Casimir bounds for a Heisenberg magnet on a tree of eight sites

Site i has spin sᵢ and spin vector Sᵢ (ħ = 1). Enclose the lowest eigenvalue E₀ of
  (a) H = S₁·S₂ + 2S₂·S₃ + 2S₃·S₄ + S₄·S₅ + 2S₄·S₆ + 2S₆·S₇ + S₇·S₈, with all spins 1
  (b) H = S₁·S₂ + S₂·S₃ + S₃·S₄ + S₄·S₅ + S₄·S₆ + S₆·S₇ + S₇·S₈, with all spins 1/2
  (c) H = S₁·S₂ + 2S₂·S₃ + 2S₃·S₄ + S₄·S₅ + 2S₄·S₆ + 2S₆·S₇ + S₇·S₈, with spin 1/2 on sites 1, 3, 5, 6 and 8; 3/2 on sites 2, 4 and 7
  (d) H = S₁·S₂ + S₂·S₃ + S₃·S₄ + S₄·S₅ + S₄·S₆ + S₆·S₇ + S₇·S₈, with spin 1 on sites 1, 2, 5, 7 and 8; 1/2 on sites 3, 4 and 6

Bounds are rounded outwards (lower ones down, upper ones up). Percentages come from the rounded numbers as printed.

(a) Giving each term its own lowest eigenvalue, E₀ ≥ −22. Larger blocks can do better, and the addition of angular momenta solves some of them.

If the spins of two groups of sites add up to p ≥ q, the scalar product of their spin vectors is at least −q(p + 1). Allowing stars (a site with some of its neighbours), write H as the sum of the left sides in
  S₂·(S₁ + S₃) ≥ −1·3 = −3
  S₃·(S₂ + S₄) ≥ −3
  S₄·(S₃ + S₅ + S₆) ≥ −1·4 = −4
  S₆·(S₄ + S₇) ≥ −3
  S₇·(S₆ + S₈) ≥ −3
The shared terms add up: 1 + 1 = 2 for S₂·S₃, S₃·S₄, S₄·S₆, S₆·S₇. So E₀ ≥ −16.

For an upper bound, take the state with
  S₁ + S₃ (spin 2) and S₂ coupled to spin 1 up, with scalar product −3 and ⟨S₁ᶻ⟩ = ⟨S₃ᶻ⟩ = 3/4, ⟨S₂ᶻ⟩ = −1/2
  S₅ + S₆ + S₈ (spin 3) and S₄ + S₇ (spin 2) coupled to spin 1 up, with scalar product −8 and ⟨S₄ᶻ⟩ = ⟨S₇ᶻ⟩ = −1/2, ⟨S₅ᶻ⟩ = ⟨S₆ᶻ⟩ = ⟨S₈ᶻ⟩ = 2/3
In a group of sites at its largest spin p, Sᵢ acts as sᵢ/p times the group's spin, and an inner bond gives sᵢsⱼ. The moments follow from a rule: if spins p and q are coupled to total spin S with Sᶻ = S, the first has the mean z component [S(S+1) + p(p+1) − q(q+1)]/(2S + 2). A bond between separate factors of the state gives ⟨Sᵢᶻ⟩⟨Sⱼᶻ⟩. This gives ⟨H⟩ = −3/2 + 2·(−3/2) + 2·(3/4)·(−1/2) − 4/3 + 2·(−4/3) + 2·(−4/3) − 4/3 = −53/4 = −13.25.

Hence −16 ≤ E₀ ≤ −13.25, a gap of 21% of the trial energy's depth below the spectrum's mean (at 0). Numerically (uncertified) E₀ ≈ −15.0494, so the upper bound has 65% of the slack.

(b) Term by term, E₀ ≥ −21/4.

Allowing stars, write H as the sum of the left sides in
  S₂·(S₁ + S₃) ≥ −(1/2)·2 = −1
  S₄·(S₃ + S₅ + S₆) ≥ −(1/2)·(5/2) = −5/4
  S₇·(S₆ + S₈) ≥ −1
So E₀ ≥ −13/4 = −3.25.

For an upper bound, take the state with
  S₃ + S₅ (spin 1) and S₄ coupled to spin 1/2 up, with scalar product −1 and ⟨S₃ᶻ⟩ = ⟨S₅ᶻ⟩ = 1/3, ⟨S₄ᶻ⟩ = −1/6
  S₇ and S₆ + S₈ (spin 1) coupled to spin 1/2 up, with scalar product −1 and ⟨S₆ᶻ⟩ = ⟨S₈ᶻ⟩ = 1/3, ⟨S₇ᶻ⟩ = −1/6
  the singlet S₁·S₂ = −3/4
This gives ⟨H⟩ = −3/4 − 1/2 − 1/2 + (−1/6)·(1/3) − 1/2 − 1/2 = −101/36 ≤ −2.8055.

Hence −3.25 ≤ E₀ ≤ −2.8055, a gap of 16% of the trial energy's depth below the spectrum's mean (at 0). Numerically E₀ ≈ −3.1209, so the upper bound has 71% of the slack.

(c) Term by term, E₀ ≥ −55/4.

Allowing stars, write H as the sum of the left sides in
  S₁·S₂ ≥ −5/4
  S₄·S₅ ≥ −5/4
  S₇·S₈ ≥ −5/4
  2S₃·(S₂ + S₄) ≥ −2·(1/2)·4 = −4
  2S₆·(S₄ + S₇) ≥ −4
So E₀ ≥ −47/4 = −11.75.

For an upper bound, take the state with
  S₁ + S₃ + S₅ (spin 3/2) and S₂ + S₄ (spin 3) coupled to spin 3/2 up, with scalar product −6 and ⟨S₁ᶻ⟩ = ⟨S₃ᶻ⟩ = ⟨S₅ᶻ⟩ = −3/10, ⟨S₂ᶻ⟩ = ⟨S₄ᶻ⟩ = 6/5
  S₇ and S₆ + S₈ (spin 1) coupled to spin 1/2 up, with scalar product −5/2 and ⟨S₆ᶻ⟩ = ⟨S₈ᶻ⟩ = −1/6, ⟨S₇ᶻ⟩ = 5/6
This gives ⟨H⟩ = −1 + 2·(−1) + 2·(−1) − 1 + 2·(6/5)·(−1/6) + 2·(−5/4) − 5/4 = −10.15.

Hence −11.75 ≤ E₀ ≤ −10.15, a gap of 16% of the trial energy's depth below the spectrum's mean (at 0). Numerically E₀ ≈ −11.3503, so the upper bound has 75% of the slack.

(d) Term by term, E₀ ≥ −17/2.

Allowing stars, write H as the sum of the left sides in
  S₂·(S₁ + S₃) ≥ −1·(5/2) = −5/2
  S₄·(S₃ + S₅ + S₆) ≥ −(1/2)·3 = −3/2
  S₇·(S₆ + S₈) ≥ −5/2
So E₀ ≥ −13/2 = −6.5.

For an upper bound, take the state with
  S₁ + S₃ (spin 3/2) and S₂ coupled to spin 1/2 up, with scalar product −5/2 and ⟨S₁ᶻ⟩ = 5/9, ⟨S₂ᶻ⟩ = −1/3, ⟨S₃ᶻ⟩ = 5/18
  S₅ and S₄ coupled to spin 1/2 up, with scalar product −1 and ⟨S₄ᶻ⟩ = −1/6, ⟨S₅ᶻ⟩ = 2/3
  S₇ and S₆ + S₈ (spin 3/2) coupled to spin 1/2 up, with scalar product −5/2 and ⟨S₆ᶻ⟩ = 5/18, ⟨S₇ᶻ⟩ = −1/3, ⟨S₈ᶻ⟩ = 5/9
This gives ⟨H⟩ = −5/3 − 5/6 + (5/18)·(−1/6) − 1 + (−1/6)·(5/18) − 5/6 − 5/3 = −329/54 ≤ −6.0925.

Hence −6.5 ≤ E₀ ≤ −6.0925, a gap of 6.7% of the trial energy's depth below the spectrum's mean (at 0). Numerically E₀ ≈ −6.3205, so the upper bound has 56% of the slack.